Freezing one spin at a time: a lower bound for a C₉H₉ anion with one pentagon in the Hubbard model

The neutral parent is C₉H₉, with the SMILES [CH2]C=C1C=CC=C1C=C. Its nine carbons, numbered in that order, have one π orbital each, and the nine bonds are 1–2–…–9 and 3–7. The Hamiltonian is H = −t Σ hᵢⱼ + U Σ nᵢ↑nᵢ↓, where hᵢⱼ = Σσ (c†ᵢσ cⱼσ + h.c.) hops along a bond. Here t = 1 and U = 6, so energies are in units of t.

We bound E₀, the lowest energy of this finite lattice model with 10 π electrons, from below using only 9×9 matrices.

Bounds are rounded outwards (lower ones down, upper ones up), unless marked “about”. Gaps and percentages come from the printed numbers.

The Hückel levels are −2.268, −1.356, −1.216, −0.477, −0.371, 0.738, 1.141, 1.714 and 2.095, so 10 free electrons close a shell below a gap of 1.109. Minimizing the one-body part and the interaction separately gives about −5.38. From above, the best determinant found, which breaks spin symmetry with |n↑ − n↓| up to 0.94, gives 2.103 and a Lanczos vector of spin 0 over 15,876 determinants gives E₀ ≤ 0.474, a correlation energy of 1.629.

Every multiplet has a state with five electrons of each spin. Write H = H↑ + H↓, where H↑ has the up spins' one-body terms and half of the interaction. The down electrons don't move in H↑ (a Falicov–Kimball model), so its minimum is found by freezing them on five atoms, raising those by 3, and filling the lowest five levels. H↓ has the same minimum. There are 126 patterns, in 66 symmetry classes, and all were bounded in interval arithmetic in <0.01 s. These are the lowest eight and the highest two. A bond is cut if just one of its ends holds a frozen electron.

frozen on | equivalent patterns | bonds cut | moving electrons there | energy ≥
{2, 3, 4, 6, 8} | 2 | 7 | 1.39 | −0.0584
{2, 3, 5, 7, 8} | 1 | 6 | 1.37 | −0.0443
{1, 3, 5, 7, 8} | 2 | 7 | 1.39 | −0.0066
{2, 4, 5, 6, 8} | 1 | 6 | 1.40 | −0.0057
{1, 3, 6, 7, 8} | 2 | 5 | 1.34 | −0.0043
{1, 2, 3, 5, 8} | 2 | 6 | 1.39 | 0.0177
{2, 3, 4, 7, 8} | 2 | 4 | 1.35 | 0.0483
{1, 2, 3, 6, 8} | 2 | 6 | 1.38 | 0.0491
{1, 2, 3, 8, 9} | 2 | 3 | 1.30 | 0.7620
{1, 2, 4, 8, 9} | 2 | 4 | 1.46 | 0.7808

With {2, 3, 4, 6, 8} frozen, the filled levels are −1.047, −0.454, −0.329, −0.123 and 1.894, and the next is 3.153. Before rounding, the filled levels add up to the table's first energy, so E₀ ≥ 2×(−0.0584) = −0.1168. That closes 90% of the distance from −5.38 to the upper bound and leaves 36% of the correlation energy.

Nothing yet makes the frozen and the moving electrons share one density, as the two spins do at Sᶻ = 0 in any multiplet. Adding Σ wᵢ(nᵢ↑ − nᵢ↓) to H↑ and subtracting it from H↓ leaves H unchanged, and keeps the halves mirror images. A moving electron now pays wᵢ and a frozen one −wᵢ. The table gives mean densities per spin and atom for the pattern above, each rounded on its own, and tuned values of w, with w₁ = 0.

equivalent atoms | frozen | moving | trial state | w
1, 9 | 0 | 0.94 | 0.52 | 0
2, 8 | 1 | 0.20 | 0.52 | −0.1
3, 7 | 1/2 | 0.69 | 0.60 | −0.14
4, 6 | 1 | 0.24 | 0.58 | −0.07
5 | 0 | 0.88 | 0.57 | −0.08

lowest patterns now | bonds cut | filled levels' sum ≥ | Σw over the pattern | energy ≥
{2, 4, 5, 6, 8} | 6 | −0.3615 | −0.42 | 0.0585
{1, 3, 4, 5, 8} | 6 | −0.3308 | −0.39 | 0.0592
{1, 3, 6, 7, 8} | 5 | −0.3815 | −0.45 | 0.0685
{1, 4, 5, 6, 8} | 5 | −0.2504 | −0.32 | 0.0696
{1, 3, 4, 5, 9} | 5 | −0.2168 | −0.29 | 0.0732
{1, 2, 3, 6, 9} | 5 | −0.2366 | −0.31 | 0.0734

So E₀ ≥ 2×0.0585 = 0.1170, and the gap shrinks by 40%, to 22% of the correlation energy. For other U and electron numbers N the same steps give:

U | N | a lowest pattern at w = 0 | bonds cut | E₀ ≥ | with tuned w | E₀ ≤ (determinant)
−4 | 10 | {1, 3, 5, 7, 9} | 8 | −25.787 | −25.656 | −23.919
0.5 | 10 | {1, 2, 3, 5, 8} | 6 | −10.067 | −10.046 | −9.981
2 | 10 | {2, 3, 4, 6, 8} | 7 | −6.672 | −6.560 | −5.802
4 | 10 | {2, 3, 4, 6, 8} | 7 | −3.090 | −2.874 | −1.141
8 | 10 | {2, 3, 5, 7, 8} | 6 | 2.504 | 2.712 | 4.731
16 | 10 | {2, 3, 4, 7, 8} | 4 | 11.459 | 11.744 | 13.495
6 | 8 | {1, 3, 5, 9} | 7 | −5.976 | −5.764 | −3.828
6 | 12 | {2, 3, 4, 5, 6, 7} | 2 | 9.906 | 10.347 | 12.646